Casimir bounds for Fe₇ as a sawtooth chain of 3 triangles

All 7 sites are Fe³⁺ (s = 5/2). H = Σ J Sᵢ·Sⱼ over 9 bonds (model values, cm⁻¹):
J = 50 on 1–2, 2–3, 5–6, 6–7
J = 40 on 1–3, 5–7
J = 30 on 3–5
J = 20 on 3–4, 4–5
Bound E₀, the lowest of its 279,936 energies, by splitting H into solvable pieces.

Bounds are rounded outwards (lower ones down, upper ones up). Gaps, the slack and its shares come from the printed numbers.

If H is a sum of pieces, E₀ is at least the sum of their lowest eigenvalues. S(A) sums the spins on the sites A, so S(A)² = Σ s(s+1) + 2Σ Sᵢ·Sⱼ. Two such spins of sizes a and b, coupled to c (written a ⊗ b → c), have S(A)·S(B) = [c(c+1) − a(a+1) − b(b+1)]/2. Images are under (1 7)(2 6)(3 5).

Minimizing each bond, E₀ ≥ −4×50×(5/2)×(5/2 + 1) − 2×40×(5/2)×(5/2 + 1) − 2×20×(5/2)×(5/2 + 1) − 30×(5/2)×(5/2 + 1) = −3062.5. That would need S₃·S(1,2,4,5) = −4×8.75 = −35, below its minimum −27.5.

A star is a site with some of its neighbours. A linear program shares the couplings among stars:
  15 S₃·S(1,2,4,5) ≥ −15×(5/2)×(10 + 1) = −412.5; likewise S₅·S(3,4,6,7)
  5 S₃·S(1,2,4) ≥ −5×(5/2)×(15/2 + 1) = −106.25; likewise S₅·S(4,6,7)
  20 S₁·S(2,3) ≥ −20×(5/2)×(5 + 1) = −300; likewise S₇·S(5,6)
  30 S₂·S(1,3) ≥ −30×(5/2)×(5 + 1) = −450; likewise S₆·S(5,7)
Pairs in several pieces get their full J: 30 + 20 = 50 on 1–2; 20 + 15 + 5 = 40 on 1–3; 30 + 15 + 5 = 50 on 2–3; 15 + 5 = 20 on 3–4; 2×15 = 30 on 3–5 (and pairs equivalent by symmetry). So E₀ ≥ −2×412.5 − 2×106.25 − 2×300 − 2×450 = −2537.5. No weights do better: ⟨Sᵢ·Sⱼ⟩ = −8.125 on 1–2, 6–7; −6.875 on 1–3, 2–3, 5–6, 5–7; −7.5 on 3–4, 4–5; −6.25 on 3–5 obeys all such inequalities at this energy. But it makes S(1,2,3)² = 26.25 + 2×(−8.125 − 2×6.875) = −17.5, below its minimum 0.75.

Adding triangles:
  20 S(1,2,3)² ≥ 20×(1/2)×(3/2) = 15; likewise S(5,6,7)²
  10 S₂·S(1,3) ≥ −10×(5/2)×(5 + 1) = −150; likewise S₆·S(5,7)
  10 S(3,4,5)² ≥ 10×(1/2)×(3/2) = 7.5
  10 S₃·S₅ ≥ −10×(5/2)×(5/2 + 1) = −87.5
Pairs in several pieces get their full J: 40 + 10 = 50 on 1–2, 2–3; 20 + 10 = 30 on 3–5 (and pairs equivalent by symmetry). Subtract the squares' s(s+1) terms, 150×8.75 = 1312.5. So E₀ ≥ 2×15 − 2×150 + 7.5 − 87.5 − 1312.5 = −1662.5.

S(A)², S(B)² and S(A)·S(B) commute, so mixed pieces are solvable too, bonded or not:
  −1.4 S(1,2)·S(5,6,7) + 0.1 S(1,2)² + 4.1 S(5,6,7)² is least at 3 ⊗ 1/2 → 7/2: −1.4×1.5 + 0.1×12 + 4.1×0.75 = 2.175 [2 images]
  13 S₃·S(1,2,4,5) + 2.7 S(1,2,4,5)² is least at 5/2 ⊗ 6 → 7/2: 13×(−17.5) + 2.7×42 = −114.1 [2 images]
  −2.2 S₄·S(1,2,6,7) + 1.4 S(1,2,6,7)² is least at 5/2 ⊗ 1 → 7/2: −2.2×2.5 + 1.4×2 = −2.7
  −3.2 S(1,2)·S(4,5) + 2 S(1,2)² + 0.8 S(4,5)² is least at 4 ⊗ 5 → 9: −3.2×20 + 2×20 + 0.8×30 = 0 [2 images]
  2 S₃·S(1,2,5) + 0.5 S(1,2,5)² is least at 5/2 ⊗ 9/2 → 2: 2×(−13.75) + 0.5×24.75 = −15.125 [2 images]
  26.8 S₂·S(1,3) + 8.4 S(1,3)² is least at 5/2 ⊗ 3 → 1/2: 26.8×(−10) + 8.4×12 = −167.2 [2 images]
  −1.8 S₃·S(6,7) + 0.8 S(6,7)² is least at 5/2 ⊗ 2 → 9/2: −1.8×5 + 0.8×6 = −4.2 [2 images]
Pairs in several pieces get their full J: 26.8 + 8.2 + 5.4 + 4 + 2.8 + 1.6 + 1 + 0.2 = 50 on 1–2; 16.8 + 13 + 8.2 + 2 = 40 on 1–3; 5.4 − 2.2 − 3.2 = 0 on 1–4, 2–4; 5.4 + 1 − 1.4 − 1.8 − 3.2 = 0 on 1–5, 2–5; 2.8 − 2×1.4 = 0 on 1–6, 1–7, 2–6; 26.8 + 13 + 8.2 + 2 = 50 on 2–3; 13 + 5.4 + 1.6 = 20 on 3–4; 2×13 + 2×2 = 30 on 3–5 (and pairs equivalent by symmetry). Subtract the squares' s(s+1) terms, 103.2×8.75 = 903. So E₀ ≥ 2×2.175 − 2×114.1 − 2.7 − 2×15.125 − 2×167.2 − 2×4.2 − 903 = −1502.6.

Any state's mean energy bounds E₀ from above. A collinear state with 2, 5, 7 down frustrates 1–3, 3–4, 5–7 and gives −4×312.5 − 187.5 − 125 + 125 + 2×250 = −937.5. In a coupled state Sᵢ acts as gᵢS(A) (projection theorem), with g = 1 at first. Joining A to B adds the energy K times the product S(A)·S(B), where K = Σ J gᵢgⱼ over the bonds between them:
  S₁ with S₂, 5/2 ⊗ 5/2 → 2: product (6 − 8.75 − 8.75)/2 = −5.75, K = 50, energy −287.5; g scales by 1/2 and 1/2.
  S(1,2) with S₃, 2 ⊗ 5/2 → 1/2: product (0.75 − 6 − 8.75)/2 = −7, K = 40×(1/2) + 50×(1/2) = 45, energy −315; g scales by (6 − 7)/0.75 = −4/3 and 7/3.
  S₆ with S₇, 5/2 ⊗ 5/2 → 2: product (6 − 8.75 − 8.75)/2 = −5.75, K = 50, energy −287.5; g scales by 1/2 and 1/2.
  S₄ with S(6,7), 5/2 ⊗ 2 → 9/2: product (24.75 − 8.75 − 6)/2 = 5, K = 0, energy 0; g scales by (8.75 + 5)/24.75 = 5/9 and 4/9.
  S(1,2,3) with S₅, 1/2 ⊗ 5/2 → 2: product (6 − 0.75 − 8.75)/2 = −1.75, K = 30×(7/3) = 70, energy −122.5; g scales by (0.75 − 1.75)/6 = −1/6 and 7/6.
  S(1,2,3,5) with S(4,6,7), 2 ⊗ 9/2 → 5/2: product (8.75 − 6 − 24.75)/2 = −11, K = 20×(−7/18)×(5/9) + 20×(5/9)×(7/6) + 50×(2/9)×(7/6) + 40×(2/9)×(7/6) = 2590/81, energy −28490/81.
So E₀ ≤ −2×287.5 − 315 − 122.5 − 28490/81 < −1364.2, with S = 5/2.

method | certified E₀ | relative gap to −1426.7
9 bonds | ≥ −3062.5 | 115%
+ 27 stars | ≥ −2537.5 | 78%
+ 3 triangles | ≥ −1662.5 | 17%
13 pieces as above | ≥ −1502.6 | 5.3%
best mixed pieces found (0.1 s) | ≥ −1502.0 | 5.3%
SDP, ⟨O†O⟩ ≥ 0 for O linear in the spins (12 moments, <0.1 s) | ≥ −1567.8 | 9.9%
SDP, O quadratic (135 moments, <0.1 s) | ≥ −1450.5 | 1.7%
collinear | ≤ −937.5 | 34%
coupled | ≤ −1364.2 | 4.4%
matrix-product state (80 multiplets kept, S = 5/2, 1 s) | ≤ −1426.7 | 0

Uncertified ⟨Sᵢ·Sⱼ⟩, averaged over images, in the matrix-product state (coupled state in brackets): −5.77 (−5.75) on 1–2, −2.20 (−3.18) on 1–3, −4.23 (−3.18) on 2–3, −2.57 (−2.38) on 3–4, −4.94 (−4.08) on 3–5. The last split's slack, −1426.7 + 1502.6 = 75.9, divides among its pieces by how far their means in that state (from unrounded correlations) exceed their minima:
piece | mean | minimum | share with images
13 S₃·S(1,2,4,5) + 2.7 S(1,2,4,5)² | −103.5 | −114.1 | 28%
26.8 S₂·S(1,3) + 8.4 S(1,3)² | −157.9 | −167.2 | 25%
−3.2 S(1,2)·S(4,5) + 2 S(1,2)² + 0.8 S(4,5)² | 5.1 | 0 | 13%
−1.4 S(1,2)·S(5,6,7) + 0.1 S(1,2)² + 4.1 S(5,6,7)² | 7.1 | 2.175 | 13%
−1.8 S₃·S(6,7) + 0.8 S(6,7)² | −0.6 | −4.2 | 9%
2 S₃·S(1,2,5) + 0.5 S(1,2,5)² | −12.4 | −15.125 | 7%
−2.2 S₄·S(1,2,6,7) + 1.4 S(1,2,6,7)² | 0.8 | −2.7 | 5%